Lowest level of a quantum-well structure with 250 meV barriers

In this cross-section the outer rectangles reach to infinity. The inner columns are 8, 8 and 5 nm wide, and the inner rows, from the top, 5 and 5 nm high.

  1    2    3    4    5
  6   [7]  [8]  [9]  10
[11] [12] [13] [14]  15
 16  [17]  18  [19]  20

Brackets mark the well material, with V = 0 and effective mass m = 0.045. Elsewhere V = 250 meV and m = 0.08. Bound the lowest level E of −∇·c∇ + V in the plane, where c = (38.1/m) meV·nm², and its binding energy below the continuum of the quantum wells. Where is the coarse lower bound's slack?

Bounds, including those on the binding energy, are rounded outwards (lower ones down, upper ones up). Gaps and binding energies come from the printed bounds.

In meV and nm, c = 846.7 in the well and 476.3 outside. Motion along any one column or row costs at least that line's one-dimensional lowest level ε.

line | well widths | ε ≥
column 1, 6, 11, 16 | 5 nm | 86.6
column 2, 7, 12, 17 | unbounded | 0
column 3, 8, 13, 18 | 10 nm | 37.8
column 4, 9, 14, 19 | unbounded | 0
column 5, 10, 15, 20 | no well | 250
row 1, 2, 3, 4, 5 | no well | 250
row 6, 7, 8, 9, 10 | 21 nm | 12.4
row 11, 12, 13, 14, 15 | unbounded | 0
row 16, 17, 18, 19, 20 | 8 nm and 5 nm | 50.6

The outermost lines put the continuum's edge between 50.694 and 50.695. With ε as the potential along the other axis, and the smaller c throughout, the adiabatic bound is E ≥ 21.9 by columns and 25.5 by rows. Hard walls around a 21×10 nm rectangle give E ≤ 846.7×541π²/44100 ≤ 102.6, too high to show binding.

Hersch's method gives each shared border its own number p, and adds p∫ψ² over that border to the energy on one side and −p∫ψ² on the other, which changes nothing in total. Each rectangle then separates into intervals with these Robin coefficients at their ends (c∂ψ/∂n + pψ = 0), and E is at least the lowest rectangle's level. The table gives each interval's two coefficients and its ground state, with rounded constants and coordinates measured within the rectangle, and adds up the exact levels, each rounded down.

rectangle | x ends: ground state | y ends: ground state | level ≥
1 | (open, −265): exp(0.556x) | (−170, open): exp(−0.357y) | 250 − 147.5 − 60.7 = 41.8
2 | (265, 5): sin(0.168x + 0.29) | (−325, open): exp(−0.682y) | 250 + 13.3 − 221.8 = 41.5
3 | (−5, 50): cos(0.0921x + 0.11) | (−320, open): exp(−0.672y) | 250 + 4.0 − 215.1 = 38.9
4 | (−50, 225): sin(0.121(5−x) + 0.25) | (−320, open): exp(−0.672y) | 250 + 6.9 − 215.1 = 41.8
5 | (−225, open): exp(−0.472x) | (−220, open): exp(−0.462y) | 250 − 106.3 − 101.7 = 42.0
6 | (open, −220): exp(0.462x) | (−225, 170): cosh(0.474(5−y) + 0.98) | 250 − 101.7 − 106.9 = 41.4
7 | (220, 5): sin(0.140x + 0.49) | (−50, 325): sin(0.164(5−y) + 0.40) | 16.5 + 22.8 = 39.3
8 | (−5, 95): cos(0.0987x + 0.060) | (−25, 320): sin(0.190(5−y) + 0.47) | 8.2 + 30.6 = 38.8
9 | (−95, 330): sin(0.0895(5−x) + 0.23) | (−15, 320): sin(0.199(5−y) + 0.49) | 6.7 + 33.6 = 40.3
10 | (−330, open): exp(−0.693x) | (−5, 220): sin(0.217(5−y) + 0.44) | 250 − 228.7 + 22.3 = 43.6
11 | (open, −140): exp(0.165x) | (150, 225): cos(0.271y − 0.58) | −23.2 + 62.1 = 38.9
12 | (140, 30): cos(0.140x − 0.87) | (70, 50): cos(0.163y − 0.47) | 16.5 + 22.5 = 39.0
13 | (−30, 90): sin(0.0653(8−x) + 0.55) | (210, 25): cos(0.205y − 0.88) | 3.6 + 35.5 = 39.1
14 | (−90, 325): sin(0.100(5−x) + 0.25) | (185, 15): cos(0.190y − 0.86) | 8.4 + 30.4 = 38.8
15 | (−325, open): exp(−0.682x) | (65, 5): cos(0.157y − 0.72) | 250 − 221.8 + 11.6 = 39.8
16 | (open, −275): exp(0.577x) | (open, −150): exp(0.315y) | 250 − 158.8 − 47.3 = 43.9
17 | (275, 235): cos(0.229x − 0.96) | (open, −70): exp(0.0827y) | 44.5 − 5.8 = 38.7
18 | (−235, −200): cosh(0.498(8−x) − 1.2) | (open, −210): exp(0.441y) | 250 − 117.9 − 92.6 = 39.5
19 | (200, 310): cos(0.306x − 0.66) | (open, −185): exp(0.219y) | 79.4 − 40.5 = 38.9
20 | (−310, open): exp(−0.651x) | (open, −65): exp(0.136y) | 250 − 201.8 − 8.9 = 39.3

Hence E ≥ 38.7, set by rectangle 17. Subdividing tightens this. Each row below uses the optimal p on its grid for the lower bound, and Rayleigh–Ritz with piecewise biquadratic functions for the upper one. Those end in exponential tails.

parts per inner side | per open side | numbers p | lower | upper | gap/binding | time
1 | 1 | 31 | 39.15 | 45.56 | 67% | 10 ms
2 | 2 | 142 | 40.62 | 41.58 | 10% | 30 ms
4 | 4 | 604 | 40.95 | 41.14 | 2.0% | 80 ms
8 | 8 | 2488 | 41.063 | 41.106 | 0.45% | 0.3 s
16 | 17 | 10676 | 41.092 | 41.104 | 0.13% | 2.1 s

It binds by 9.590 to 9.603 meV (the table divides by the first), where the adiabatic bound allows 25.2 and the certificate 12.0.

With undivided rectangles, the best p makes all 20 levels equal, and their Lagrange multipliers act as probabilities. On the best trial state the 20 inequalities have a total slack of 41.104 − 39.15 ≈ 2.0. The shares, uncertified, are:

rectangle | multiplier | trial probability | slack
12 | 21.4% | 22.9% | 7.6%
17 | 23.0% | 18.2% | 11.9%
13 | 16.3% | 17.0% | 6.3%
8 | 12.9% | 14.1% | 0.3%
7 | 11.8% | 13.0% | 2.3%
14 | 2.8% | 3.2% | 0.9%
11 | 4.1% | 3.0% | 6.7%
9 | 2.2% | 2.6% | 0.1%
18 | 1.8% | 2.0% | 40.1%
16 | 1.0% | 0.9% | 13.3%
19 | 0.7% | 0.8% | 2.7%
3 | 0.6% | 0.7% | <0.1%
2 | 0.5% | 0.6% | 0.2%
6 | 0.5% | 0.6% | 7.3%
the other six together | 0.4% | 0.4% | 0.3%